BH⁵⁺ at a bond length of 1.5, lowest π state: finding a lower bound with a short, complete proof

An electron moves around two fixed nuclei on the z axis: A, of charge 5, at z = −0.75, and B, of charge 1, at z = 0.75. The boron nucleus is A, not B. The electron's distances are a from A and b from B. E is the lowest level with angular momentum 1 about the z axis. In atomic units, without the constant Coulomb energy between A and B,
  H = −∇²/2 + V, with V = −5/a − 1/b.
A large variational calculation gives E ≈ −3.73477 (computed), and the continuum for this symmetry starts at 0. The task is to prove a lower bound without a basis set, and to find an upper bound.

Use the prolate spheroidal coordinates λ = 2(a + b)/3 and μ = 2(a − b)/3, and let p = λ² − μ², so that λ ≥ 1, −1 ≤ μ ≤ 1 and V = 16μ/(3p) − 8λ/p. The lowest state is unique and has no nodes beyond those that its symmetry forces, so it is χ times a function of λ and μ, where χ = x + iy. As ∇²χ = 0, ∇²(χf) = χΔf, where Δf = ∇²f + 2∇χ·∇f/χ. Then
  |∇λ|² = 16(λ² − 1)/(9p), |∇μ|² = 16(1 − μ²)/(9p), ∇λ·∇μ = 0, Δλ = 64λ/(9p), Δμ = −64μ/(9p).

The local energy of φ = χ exp(−S) is
  W = Hφ/φ = V + ΔS/2 − |∇S|²/2.
For any state ψ of this form, integration by parts gives ⟨ψ|H − W|ψ⟩ = ∫|∇ψ − ψ∇φ/φ|²/2 ≥ 0, so E ≥ inf W (Barta's inequality). Here S must be finite inside the region. It may have cusps, but no kink across a surface, which would add a delta function to W. To be checked by hand, the proof must be short, so allow at most 25 terms in the numerator of W minus a constant, as one fraction in λ and μ. Limits are for ε → 0⁺. Proved bounds are rounded outwards, the window comes from the printed bounds, and its percentage is rounded up.

A beam search adds simple terms to S one at a time, within that limit, with constants sized from the variational calculation. At each step it keeps up to three forms of S, judged by their gap to the computed E and the length of the numerator, and in all it tries about 80. The steps below retrace the start of the winning form, and show in hindsight that all but the last fall short of the final bound. Each new term is compared with others that are picked afterwards, from those that do clearly worse, or from the best few of those that are too long for the search.

Start with S = αλ + βμ, for which
  W = −8α²(λ² − 1)/(9p) − 8β²(1 − μ²)/(9p) + 8(4α − 9)λ/(9p) + 16(3 − 2β)μ/(9p).
A search over simple configurations finds a few that bound inf W from above.
  At λ = 1, μ = 1 − ε (at B), εW tends to C₁ = 16α/9 − 16β/9 − 4/3, which must not be negative.
  At λ = 2, μ = −1 (on the axis, 0.75 from A), W is W₁ = −8α²/9 + 64α/27 + 32β/27 − 64/9.
So inf W ≤ W₁ + 2C₁/3 = −8α²/9 + 32α/9 − 8 = −40/9 − 8(α − 2)²/9. Whatever the coefficients, that is at most −4.44.

Some candidates for a term γf, with all the coefficients optimized (computed):
  f | terms in the numerator | best γ | inf W
  μ/(2 + λ) | 17 | no gain (meaning under about 1% of what is left to gain)
  λμ² | 11 | −0.20 | −3.96
  ln(2 − μ) | 11 | 1.0 | −3.76
  ln(0.5 + μ²) | 13 | −0.20 | −3.86
The winning form has f = ln(2 − μ), for which Δf = (64μ/(2 − μ) − 16(1 − μ²)/(2 − μ)²)/(9p), so that S = αλ + βμ + γ ln(2 − μ) and
  W = −8α²(λ² − 1)/(9p) + 8(4α − 9)λ/(9p) + 16(3 − 2β)μ/(9p) + 32γμ/(9p(2 − μ)) − 8γ(1 − μ²)/(9p(2 − μ)²) − 8(1 − μ²)(β − γ/(2 − μ))²/(9p).
A search over simple configurations finds a few that bound inf W from above.
  At λ = 1.5, μ = −2/3 (0.63 from A), W is W₁ = −8α²/13 − 32β²/117 + 8βγ/39 − γ²/26 + 192α/65 + 256β/195 − 69γ/130 − 112/13.
  At λ = 2, μ = 0.5 (1.1 from B), W is W₂ = −32α²/45 − 8β²/45 + 32βγ/135 − 32γ²/405 + 256α/135 − 64β/135 + 32γ/135 − 32/9.
  At λ = 2, μ = −1 (on the axis, 0.75 from A), W is W₃ = −8α²/9 + 64α/27 + 32β/27 − 32γ/81 − 64/9.
  At λ = 2, μ = 0 (in the midplane), W is W₄ = −2α²/3 − 2β²/9 + 2βγ/9 − γ²/18 + 16α/9 − γ/18 − 4.
So inf W ≤ 19W₁/30 + W₂/15 + W₃/30 + 4W₄/15 = −5656α²/8775 − 2144β²/8775 + 5396βγ/26325 − 14039γ²/315900 + 67136α/26325 + 22096β/26325 − 110039γ/315900 − 2456/351, which is concave. Whatever the coefficients, that is at most −3.751.

Some candidates for a term δf, with all the coefficients optimized (computed):
  f | terms in the numerator | best δ | inf W
  1/(2 + μ) | 23 | 0.0095 | −3.7571
  ln(5 + λ²) | 27 | 0.29 | −3.7439
  1/λ | 23 | 0.048 | −3.7446
  μ/(1 + λ) | 26 | −0.12 | −3.7554
  ln(5 + λ − μ) | 25 | −0.60 | −3.7515
The winning form has f = 1/λ, for which Δf = −32(1/λ³ + 1/λ)/(9p), so that S = αλ + βμ + γ ln(2 − μ) + δ/λ.
The winning form has one more term, μ², which raises inf W to about −3.7430 (computed). But no short proof is found beyond this step, so stop here.
This step's optimum has α ≈ 1.99, β ≈ 2.15, γ ≈ 1.02 and δ ≈ 0.0481. To leave room to round the coefficients, aim for E ≥ −3.746.

Round the coefficients to fractions one at a time, optimizing the rest again. Repeat with larger denominators, and keep the shortest proof found. With S = 1.99λ + 2.1525μ + 1.02 ln(2 − μ) + 0.05/λ,
  p(V + 3.746) = 1873λ²/500 − 8λ + 16μ/3 − 1873μ²/500
  pΔS/2 = −4/(45λ³) − 4/(45λ) + 1592λ/225 − 574μ/75 + 272μ/(75(2 − μ)) − 68(1 − μ²)/(75(2 − μ)²)
  p|∇S|²/2 = 8(1.99 − 0.05/λ²)²(λ² − 1)/9 + 8(1 − μ²)(861/400 − 51/(50(2 − μ)))²/9
The variables separate, as p(W + 3.746) = F + G with
  F = −4/(45λ³) − 4/(45λ) − 208λ/225 + 1873λ²/500 − 8(1.99 − 0.05/λ²)²(λ² − 1)/9
  G = −58μ/25 − 1873μ²/500 + 272μ/(75(2 − μ)) − 68(1 − μ²)/(75(2 − μ)²) − 8(1 − μ²)(861/400 − 51/(50(2 − μ)))²/9
Numerically, F is lowest near λ = 1.00, at 2.64378, and G near μ = −0.72, at −2.64310. As p > 0, it is enough to prove F ≥ 2.6434 and G ≥ −2.6434.
Clearing the denominators of F,
  N = 45000λ⁴(F − 2.6434) = 100 − 4000λ − 8060λ² − 4000λ³ + 47411λ⁴ − 41600λ⁵ + 10166λ⁶
Put λ = 1 + w, with w ≥ 0. Then
  N = 17 + 10520w + 896w² − 27036w³ − 8099w⁴ + 19396w⁵ + 10166w⁶
Rounding each coefficient down gives N ≥ Q, where
  Q = 17 + 10500w + 896w² − 27100w³ − 8100w⁴ + 19300w⁵ + 10100w⁶
    Its terms come closest to cancelling near w = 0.8, so try simple squares, including some that are small there, and choose among them by linear programming:
    = 2340w(2 − 3w²)² + 2245w²(1 − 2w²)² + 80w(1 − w)²(10 + 11w³) + 17 + 340w + 251w² + 180w³ + 240w⁶
Clearing the denominators of G,
  M = 60000(2.6434 + G)(2 − μ)² = 4484 − 1780μ − 18411μ² + 5604μ³ + 22347μ⁴
Put μ = 2v − 1, with 0 ≤ v ≤ 1. Then
  M = 4596 − 75068v + 395436v² − 670272v³ + 357552v⁴
    Its terms come closest to cancelling near v = 0.8, so try simple squares, including some that are small there, and choose among them by linear programming:
    = 287(4 − 33v + 35v²)² + 620v²(2 − 3v)² + 4 + 700v + 53v² + 138v³ + 397v⁴
In the final forms, every term is a product of squares and of factors that are nonnegative in the allowed ranges, so W ≥ −3.746 everywhere, and E ≥ −3.746.

For an upper bound, try ψ = χP exp(−S), with S = αλ and P a polynomial. With the parameters optimized (computed), a constant polynomial gives −2.9996. Add up to three more terms, one at a time, for as long as each closes at least 5% of the gap to the computed E and leaves the working short.
For the first of them, 10 candidates are tried. The best, and a few of those that do clearly worse, would give:
  μ²: −3.0179
  λμ²: −3.0158
  λμ: −3.4637
  μ: −3.5249
  λ²μ²: −3.0094
Keep μ.
The other nine are tried for the next term, and are listed in the same way:
  λ²: −3.5249
  λ²μ²: −3.6346
  μ²: −3.7028
  μ³: −3.5292
  λ: −3.5249
Keep μ².
The other eight are tried for the next term, and are listed in the same way:
  μ³: −3.7320
  λμ: −3.7028
  μ⁴: −3.7034
Keep μ³.

Take S = 53λ/27 and P = 9 − 15μ + 16μ² − 9μ³. By the variational principle E ≤ ⟨WP² + |∇P|²/2⟩/⟨P²⟩, where ⟨X⟩ is the mean of X with weight |χ|² exp(−2S). Here
  W = V + ΔS/2 − |∇S|²/2 = 8(2809 − 837λ + 4374μ − 2809λ²)/(6561p)
  P² = 81 − 270μ + 513μ² − 642μ³ + 526μ⁴ − 288μ⁵ + 81μ⁶
  |∇P|²/2 = 8(225 − 960μ + 1609μ² − 768μ³ − 1105μ⁴ + 1728μ⁵ − 729μ⁶)/(9p)
The volume element times |χ|² is proportional to (1 − μ²)(λ² − 1)(λ² − μ²), with μ from −1 to 1 and λ from 1 to ∞. Every integrand is then a polynomial times exp(−kλ), and the integrals Aₙ of λⁿ exp(−kλ) obey Aₙ = A₀ + nAₙ₋₁/k.
With the exact means, ⟨P²⟩ ≈ 215.323 and ⟨WP² + |∇P|²/2⟩ ≈ −803.570, which proves E ≤ −3.7319.

Together, −3.746 ≤ E ≤ −3.7319, a window of 0.0141. The continuum for this symmetry starts at 0, so the state is bound, and the window is at most 0.38% of its binding energy.